When does the finite-range well (1 − r)³ first bind in the s wave? Pointwise and averaged bounds

Take H = −∇² − g v(r) (ħ = 1, mass ½) in the continuum in three dimensions, with v(r) = (1 − r)³ for r < 1 and v = 0 beyond. Bound states with ℓ = 0 appear at g = g₁, g₂, …. Write the radial function at zero energy as f, and bound g₁ by iterating from f₀ = 1 − r²/3. Compare the start 1 − r⁴/5, and the case of ℓ = 1.

Bounds are rounded outwards (lower ones down, upper ones up), and Temple's parameter ρ is rounded down. Errors and gaps come from the printed numbers.

Let h = Gf be the bounded solution of −h″ − 2h′/r = v f on r ≤ 1 with h′(1) = −h(1), which joins on to the radial function 1/r outside. G has a positive kernel and eigenvalues 1/gⱼ, so g₁ lies between the extremes of f/Gf for any positive f (Collatz–Wielandt). Put fₙ₊₁ = Gfₙ.

v f₀ = 1 − 3r + 8r²/3 − r⁴ + r⁵/3
f₁ = 1/21 − r²/6 + r³/4 − 2r⁴/15 + r⁶/42 − r⁷/168
f₀/f₁ has its minimum 1/(1/21) = 21 at r = 0, and has its maximum (2/3)/(13/840) = 560/13 ≈ 43.077 at r = 1.
v f₁ = 1/21 − r/7 − r²/42 + 59r³/84 − 83r⁴/60 + 79r⁵/60 − 263r⁶/420 + 47r⁷/840 + 5r⁸/56 − r⁹/24 + r¹⁰/168
f₂ = 61/33264 − r²/126 + r³/84 + r⁴/840 − 59r⁵/2520 + 83r⁶/2520 − 79r⁷/3360 + 263r⁸/30240 − 47r⁹/75600 − r¹⁰/1232 + r¹¹/3168 − r¹²/26208
f₁/f₂ has its minimum (1/21)/(61/33264) = 1584/61 ≈ 25.967 at r = 0, and has its maximum (13/840)/(5899/10810800) = 167310/5899 ≈ 28.362 at r = 1.
v f₂ = 61/33264 − 61r/11088 − 3r²/1232 + 161r³/4752 − 7r⁴/120 + r⁵/60 + 239r⁶/2520 − 31r⁷/160 + 1523r⁸/7560 − 703r⁹/5400 + 1003r¹⁰/19800 − 58r¹¹/7425 − 2161r¹²/772200 + 15r¹³/8008 − 31r¹⁴/72072 + r¹⁵/26208
f₃ = 307/4523904 − 61r²/199584 + 61r³/133056 + 3r⁴/24640 − 161r⁵/142560 + r⁶/720 − r⁷/3360 − 239r⁸/181440 + 31r⁹/14400 − 1523r¹⁰/831600 + 703r¹¹/712800 − 1003r¹²/3088800 + 29r¹³/675675 + 2161r¹⁴/162162000 − r¹⁵/128128 + 31r¹⁶/19603584 − r¹⁷/8019648
f₂/f₃ has its minimum (61/33264)/(307/4523904) = 8296/307 ≈ 27.023 at r = 0, and has its maximum (5899/10810800)/(417/20944000) = 4011320/146367 ≈ 27.406 at r = 1. Then f₄ is found in the same way, but not written out.

G is symmetric, so aᵢ₊ⱼ = ∫₀¹ r² v fᵢ fⱼ dr depends only on i + j, and each aₖ/aₖ₊₁ is a Rayleigh quotient above g₁.
a₀ = 1/3 − 3/4 + 7/15 + 1/6 − 17/63 + 1/24 + 1/27 − 1/90 = 109/7560 ≈ 0.01441799
a₁ = 5821/11351340 ≈ 0.0005128029, a₀/a₁ = 327327/11642 ≈ 28.11605
a₂ = 587/31337460 ≈ 0.00001873158, a₁/a₂ = 1880183/68679 ≈ 27.37639
a₃ ≈ 6.8676092×10⁻⁷, a₂/a₃ ≈ 27.27525
a₄ ≈ 2.5193166×10⁻⁸, a₃/a₄ ≈ 27.25981

Temple's inequality needs a number ρ ≤ g₂. Here Tr G = ∫₀¹ r v dr = 1/20 = 0.05, so g₁ ≤ a₁/a₂ ≤ 27.38 gives g₂ ≥ 1/(1/20 − 1/27.38) ≥ 74.2. With ρ = 74.2, g₁ ≥ (ρaₖ₊₁ − aₖ)/(ρaₖ₊₂ − aₖ₊₁) if the numerator is positive, and k = 0 gives about 0.0236320/0.000877080. The row for fₙ gives the extremes of fₙ₋₁/fₙ, and then Temple's lower and Rayleigh's upper bound from the unrounded moments up to a₂ₙ, each pair with its relative gap.

iterate | least ratio | greatest | gap/g₁ | Temple | Rayleigh | gap/g₁
f₁ | 21.0 | 43.1 | 81% | 26.94 | 27.38 | 1.6%
f₂ | 25.9 | 28.4 | 9.2% | 27.2508 | 27.2599 | 0.033%
f₃ | 27.02 | 27.41 | 1.4% | 27.25675 | 27.256980 | 0.00084%
f₄ | 27.217 | 27.280 | 0.23% | 27.2569011 | 27.2569071 | 0.000022%

A validated node count gives 27.25690509 < g₁ < 27.25690510, and g₂ ≈ 169.2. Measured from the middle of that interval, the last step divided the least ratio's error by 5.9 and Rayleigh's by 37. Knowing g₂ ≥ 169 would raise Temple's bound at f₂ to 27.256840, and cut its error from 0.022% to 0.00024%.

Starting instead from f₀ = 1 − r⁴/5:
v f₀ = 1 − 3r + 3r² − r³ − r⁴/5 + 3r⁵/5 − 3r⁶/5 + r⁷/5
f₁ = 25/504 − r²/6 + r³/4 − 3r⁴/20 + r⁵/30 + r⁶/210 − 3r⁷/280 + r⁸/120 − r⁹/450
f₀/f₁ has its minimum 1/(25/504) = 504/25 = 20.16 at r = 0, and has its maximum (4/5)/(23/1400) = 1120/23 ≈ 48.696 at r = 1.
v f₁ = 25/504 − 25r/168 − r²/56 + 353r³/504 − 7r⁴/5 + 7r⁵/5 − 167r⁶/210 + 9r⁷/40 + 3r⁸/140 − 101r⁹/1575 + 89r¹⁰/2100 − 3r¹¹/200 + r¹²/450
f₂ = 185/96096 − 25r²/3024 + 25r³/2016 + r⁴/1120 − 353r⁵/15120 + r⁶/30 − r⁷/40 + 167r⁸/15120 − r⁹/400 − 3r¹⁰/15400 + 101r¹¹/207900 − 89r¹²/327600 + 3r¹³/36400 − r¹⁴/94500
f₁/f₂ has its minimum (25/504)/(185/96096) = 2860/111 ≈ 25.766 at r = 0, and has its maximum (23/1400)/(8873/15444000) = 1776060/62111 ≈ 28.595 at r = 1.
a₀ = 139/8580 ≈ 0.01620047
a₁ ≈ 0.00056832782, a₀/a₁ ≈ 28.50550
a₂ ≈ 0.000020723097, a₁/a₂ ≈ 27.42485
So a₁/a₂ gives g₁ ≤ 27.43, an error of 0.64% instead of 0.45%, and f₁/f₂ lies between 25.7 and 28.6, a gap of 11% instead of 9.2%.

For ℓ = 1, the radial function is r f, −h″ − 4h′/r = v f with h′(1) = −3h(1), and aᵢ₊ⱼ = ∫₀¹ r⁴ v fᵢ fⱼ dr. From f₀ = 1 − 3r²/5:
v f₀ = 1 − 3r + 12r²/5 + 4r³/5 − 9r⁴/5 + 3r⁵/5
f₁ = 8/525 − r²/10 + r³/6 − 3r⁴/35 − r⁵/50 + r⁶/30 − 3r⁷/350
f₀/f₁ has its minimum 1/(8/525) = 525/8 = 65.625 at r = 0, and has its maximum (2/5)/(1/1050) = 420 at r = 1.
v f₁ = 8/525 − 8r/175 − 19r²/350 + 79r³/175 − 31r⁴/35 + 293r⁵/350 − 347r⁶/1050 − 29r⁷/350 + 51r⁸/350 − 31r⁹/525 + 3r¹⁰/350
f₂ = 4559/29106000 − 4r²/2625 + 4r³/1575 + 19r⁴/9800 − 79r⁵/7000 + 31r⁶/1890 − 293r⁷/24500 + 347r⁸/92400 + 29r⁹/37800 − 51r¹⁰/45500 + 31r¹¹/80850 − r¹²/21000
f₁/f₂ has its minimum (8/525)/(4559/29106000) = 443520/4559 ≈ 97.284 at r = 0, and has its maximum (1/1050)/(571/94594500) = 90090/571 ≈ 157.78 at r = 1.
a₀ = 1/5 − 1/2 + 9/35 + 13/40 − 9/25 + 3/250 + 27/275 − 3/100 = 179/77000 ≈ 0.002324675
a₁ ≈ 0.00001539758, a₀/a₁ = 24922170/165073 ≈ 150.9767
a₂ ≈ 1.166606×10⁻⁷, a₁/a₂ ≈ 131.9861
a₃ ≈ 9.183373×10⁻¹⁰, a₂/a₃ ≈ 127.0346
a₄ ≈ 7.318920×10⁻¹², a₃/a₄ ≈ 125.4744
Tr G² = 3/39200 ≈ 0.000076531 and g₁ ≤ a₁/a₂ ≤ 132 allow ρ = 228. Temple's quotient at f₂ is about (9.27203×10⁻⁸)/(7.50376×10⁻¹⁰), so the moments give 123.5 ≤ g₁ ≤ 125.48, while f₁/f₂ lies between 97 and 158. These gaps are 1.6% and 49% of the node count's g₁ ≈ 124.7.